Casimir bounds for Fe₁₀ as a polyhedron of 12 triangles and 2 quadrilaterals

All 10 sites are Fe³⁺ (s = 5/2). H = Σ J Sᵢ·Sⱼ over 22 bonds (model values, cm⁻¹):
J = 60 on the path 1–2–…–6, 1–6, 1–7, 2–5, 3–7, 3–8, 4–8, 4–10, 5–10, 6–9, 6–10, 7–8, 7–9, 8–9, 9–10
J = 50 on 3–5, 6–7, 8–10
Bound E₀, the lowest of its 6.0×10⁷ energies, by splitting H into solvable pieces.

Bounds, including those in the coupled state's steps, are rounded outwards (lower ones down, upper ones up). Gaps, the slack and its shares come from the printed numbers.

If H is a sum of pieces, E₀ is at least the sum of their lowest eigenvalues. S(A) sums the spins on the sites A, so S(A)² = Σ s(s+1) + 2Σ Sᵢ·Sⱼ. Two such spins of sizes a and b, coupled to c (written a ⊗ b → c), have S(A)·S(B) = [c(c+1) − a(a+1) − b(b+1)]/2. Images are under the 4 symmetries generated by (3 5)(6 7)(8 10) and (1 2)(3 6)(4 9)(5 7)(8 10).

Minimizing each bond, E₀ ≥ −19×60×(5/2)×(5/2 + 1) − 3×50×(5/2)×(5/2 + 1) = −11287.5. That would need S₃·S(2,4,5,7,8) = −5×8.75 = −43.75, below its minimum −33.75.

A star is a site with some of its neighbours. A linear program shares the couplings among stars:
  25 S₃·S(2,4,5,7,8) ≥ −25×(5/2)×(25/2 + 1) = −843.75; likewise S₅·S(2,3,4,6,10), S₆·S(1,5,7,9,10) and S₇·S(1,3,6,8,9)
  25 S₈·S(3,4,7,9,10) ≥ −25×(5/2)×(25/2 + 1) = −843.75; likewise S₁₀·S(4,5,6,8,9)
  5 S₃·S(2,4,7,8) ≥ −5×(5/2)×(10 + 1) = −137.5; likewise S₅·S(2,4,6,10), S₆·S(1,5,9,10) and S₇·S(1,3,8,9)
  30 S₄·S(3,5,8,10) ≥ −30×(5/2)×(10 + 1) = −825; likewise S₉·S(6,7,8,10)
  5 S₈·S(3,4,7,9) ≥ −5×(5/2)×(10 + 1) = −137.5; likewise S₁₀·S(4,5,6,9)
  30 S₁·S(2,6,7) ≥ −30×(5/2)×(15/2 + 1) = −637.5; likewise S₂·S(1,3,5)
Pairs in several pieces get their full J: 2×30 = 60 on 1–2; 30 + 25 + 5 = 60 on 1–6, 3–4, 4–8; 2×25 = 50 on 3–5, 8–10; 2×25 + 2×5 = 60 on 3–7, 3–8 (and pairs equivalent by symmetry). So E₀ ≥ −4×843.75 − 2×843.75 − 4×137.5 − 2×825 − 2×137.5 − 2×637.5 = −8812.5. No weights do better: ⟨Sᵢ·Sⱼ⟩ = −6.25 on 1–2, 3–4, 3–5, 3–8, 4–5, 5–10, 6–7, 6–9, 6–10, 7–8, 7–9, 8–10; −7.5 on 1–6, 1–7, 2–3, 2–5, 3–7, 4–8, 4–10, 5–6, 8–9, 9–10 obeys all such inequalities at this energy. But it makes S(1,6,7)² = 26.25 + 2×(−2×7.5 − 6.25) = −16.25, below its minimum 0.75.

Adding triangles:
  10 S₃·S(2,4,7) ≥ −10×(5/2)×(15/2 + 1) = −212.5; likewise S₅·S(2,4,6), S₆·S(1,5,9) and S₇·S(1,3,9)
  15 S₁·S(2,6) ≥ −15×(5/2)×(5 + 1) = −225; likewise S₁·S(2,7), S₂·S(1,3) and S₂·S(1,5)
  17.5 S(1,6,7)² ≥ 17.5×(1/2)×(3/2) = 13.125; likewise S(2,3,5)²
  7.5 S(3,4,5)² ≥ 7.5×(1/2)×(3/2) = 5.625; likewise S(6,7,9)²
  17.5 S(3,4,8)² ≥ 17.5×(1/2)×(3/2) = 13.125; likewise S(4,5,10)², S(6,9,10)² and S(7,8,9)²
  12.5 S(3,7,8)² ≥ 12.5×(1/2)×(3/2) = 9.375; likewise S(5,6,10)²
  12.5 S(4,8,10)² ≥ 12.5×(1/2)×(3/2) = 9.375; likewise S(8,9,10)²
  15 S₃·S₇ ≥ −15×(5/2)×(5/2 + 1) = −131.25; likewise S₅·S₆
Pairs in several pieces get their full J: 4×15 = 60 on 1–2; 35 + 15 + 10 = 60 on 1–6, 3–4; 35 + 15 = 50 on 3–5; 25 + 15 + 2×10 = 60 on 3–7; 35 + 25 = 60 on 3–8, 4–8; 2×25 = 50 on 8–10 (and pairs equivalent by symmetry). Subtract the squares' s(s+1) terms, 510×8.75 = 4462.5. So E₀ ≥ −4×212.5 − 4×225 + 2×13.125 + 2×5.625 + 4×13.125 + 2×9.375 + 2×9.375 − 2×131.25 − 4462.5 = −6347.5. Bicliques such as S(3,10)·S(4,5,8) gain nothing.

S(A)², S(B)² and S(A)·S(B) commute, so mixed pieces are solvable too, bonded or not:
  37.5 S₄·S(3,5,8,10) + 12.5 S(3,5,8,10)² is least at 5/2 ⊗ 3 → 1/2: 37.5×(−10) + 12.5×12 = −225 [2 images]
  30 S₁·S(2,6,7) + 5 S(2,6,7)² is least at 5/2 ⊗ 15/2 → 5: 30×(−21.25) + 5×63.75 = −318.75 [2 images]
  22.5 S₃·S(4,7,8) + 6.25 S(4,7,8)² is least at 5/2 ⊗ 9/2 → 2: 22.5×(−13.75) + 6.25×24.75 = −154.6875 [4 images]
  30 S₁·S(6,7) + 7.5 S(6,7)² is least at 5/2 ⊗ 5 → 5/2: 30×(−15) + 7.5×30 = −225 [2 images]
  −12.5 S₃·S(9,10) + 5 S(9,10)² is least at 5/2 ⊗ 3 → 11/2: −12.5×7.5 + 5×12 = −33.75 [4 images]
  −12.5 S₈·S(5,6) + 7.5 S(5,6)² is least at 5/2 ⊗ 2 → 9/2: −12.5×5 + 7.5×6 = −17.5 [2 images]
  −10 S₁·S₃ ≥ −10×(5/2)×(5/2) = −62.5; likewise S₁·S₅, S₂·S₆ and S₂·S₇
Pairs in several pieces get their full J: 2×30 = 60 on 1–2, 1–6; 10 − 10 = 0 on 1–3; 37.5 + 22.5 = 60 on 3–4; 25 + 15 + 10 = 50 on 3–5; 2×22.5 + 15 = 60 on 3–7; 25 + 22.5 + 12.5 = 60 on 3–8; 12.5 − 12.5 = 0 on 3–9; 25 − 2×12.5 = 0 on 3–10; 37.5 + 12.5 + 10 = 60 on 4–8; 2×25 = 50 on 8–10 (and pairs equivalent by symmetry). Subtract the squares' s(s+1) terms, 305×8.75 = 2668.75. So E₀ ≥ −2×225 − 2×318.75 − 4×154.6875 − 2×225 − 4×33.75 − 2×17.5 − 4×62.5 − 2668.75 = −5245.

Any state's mean energy bounds E₀ from above. A collinear state with 2, 4, 6, 7, 8 down frustrates 3–5, 4–8, 5–10, 6–7, 7–8, 9–10 and gives −15×375 − 312.5 + 2×312.5 + 4×375 = −3812.5. In a coupled state Sᵢ acts as gᵢS(A) (projection theorem), with g = 1 at first. Joining A to B adds the energy K times the product S(A)·S(B), where K = Σ J gᵢgⱼ over the bonds between them:
  Align S(4,6) to 5: g = 1/2.
  S(4,6) with S₁₀, 5 ⊗ 5/2 → 9/2: product (24.75 − 30 − 8.75)/2 = −7, K = 2×60×(1/2) = 60, energy −420; g scales by (30 − 7)/24.75 = 92/99 and 7/99.
  S₂ with S(4,6,10), 5/2 ⊗ 9/2 → 7: product (56 − 8.75 − 24.75)/2 = 11.25, K = 0, energy 0; g scales by (8.75 + 11.25)/56 = 5/14 and 9/14.
  S(2,4,6,10) with S₅, 7 ⊗ 5/2 → 9/2: product (24.75 − 56 − 8.75)/2 = −20, K = 60×(5/14) + 2×60×(23/77) + 60×(1/22) = 60, energy −1200; g scales by (56 − 20)/24.75 = 16/11 and −5/11.
  S(2,4,5,6,10) with S₇, 9/2 ⊗ 5/2 → 7: product (56 − 24.75 − 8.75)/2 = 11.25, K = 50×(368/847) = 18400/847, energy < 244.40; g scales by (24.75 + 11.25)/56 = 9/14 and 5/14.
  S₁ with S(2,4,5,6,7,10), 5/2 ⊗ 7 → 9/2: product (24.75 − 8.75 − 56)/2 = −20, K = 60×(180/539) + 60×(1656/5929) + 60×(5/14) > 58.2239, energy < −1164.47; g scales by (8.75 − 20)/24.75 = −5/11 and 16/11.
  S(1,2,4,5,6,7,10) with S₈, 9/2 ⊗ 5/2 → 5: product (30 − 24.75 − 8.75)/2 = −1.75, K = 60×(26496/65219) + 60×(40/77) + 50×(576/9317) > 58.635, energy < −102.61; g scales by (24.75 − 1.75)/30 = 23/30 and 7/30.
  S(1,2,4…8,10) with S₃, 5 ⊗ 5/2 → 5/2: product (8.75 − 30 − 8.75)/2 = −15, K = 60×(2208/5929) + 60×(101568/326095) + 50×(−276/847) + 60×(92/231) + 60×(7/30) > 62.6357, energy < −939.53; g scales by (30 − 15)/8.75 = 12/7 and −5/7.
  S(1…8,10) with S₉, 5/2 ⊗ 5/2 → 0: product (0 − 8.75 − 8.75)/2 = −8.75, K = 60×(1218816/2282665) + 60×(368/539) + 60×(2/5) + 60×(26496/326095) > 101.876, energy < −891.41.
So E₀ ≤ −420 − 1200 + 244.40 − 1164.47 − 102.61 − 939.53 − 891.41 < −4473.6, with S = 0.

method | certified E₀ | relative gap to −4803.2
22 bonds | ≥ −11287.5 | 135%
+ 186 stars | ≥ −8812.5 | 83%
+ 12 triangles | ≥ −6347.5 | 32%
+ 24 bicliques | ≥ −6347.5 | 32%
20 pieces as above | ≥ −5245.0 | 9.2%
best mixed pieces found (0.5 s) | ≥ −4993.1 | 4.0%
SDP, ⟨O†O⟩ ≥ 0 for O linear in the spins (16 moments, <0.1 s) | ≥ −5770.9 | 20%
SDP, O quadratic (308 moments, 0.2 s) | ≥ −4862.1 | 1.2%
collinear | ≤ −3812.5 | 21%
coupled | ≤ −4473.6 | 6.9%
matrix-product state (80 multiplets kept, S = 0, 2 s) | ≤ −4803.2 | 0

Uncertified ⟨Sᵢ·Sⱼ⟩, averaged over images, in the matrix-product state (coupled state in brackets): −7.06 (−6.68) on 1–2, −6.35 (−6.36) on 1–6, −6.38 (−5.32) on 3–4, 4.06 (4.89) on 3–5, −4.95 (−5.97) on 3–7, −2.75 (−2.20) on 3–8, −0.59 (−2.11) on 4–8, −6.73 (−0.11) on 8–10. The last split's slack, −4803.2 + 5245 = 441.8, divides among its pieces by how far their means in that state (from unrounded correlations) exceed their minima:
piece | mean | minimum | share with images
37.5 S₄·S(3,5,8,10) + 12.5 S(3,5,8,10)² | −172 | −225 | 24%
22.5 S₃·S(4,7,8) + 6.25 S(4,7,8)² | −129 | −154.6875 | 23%
−12.5 S₃·S(9,10) + 5 S(9,10)² | −13 | −33.75 | 19%
30 S₁·S(6,7) + 7.5 S(6,7)² | −189 | −225 | 16%
−12.5 S₈·S(5,6) + 7.5 S(5,6)² | −2 | −17.5 | 7%
−10 S₁·S₃ | −55.1 | −62.5 | 7%
30 S₁·S(2,6,7) + 5 S(2,6,7)² | −310.4 | −318.75 | 4%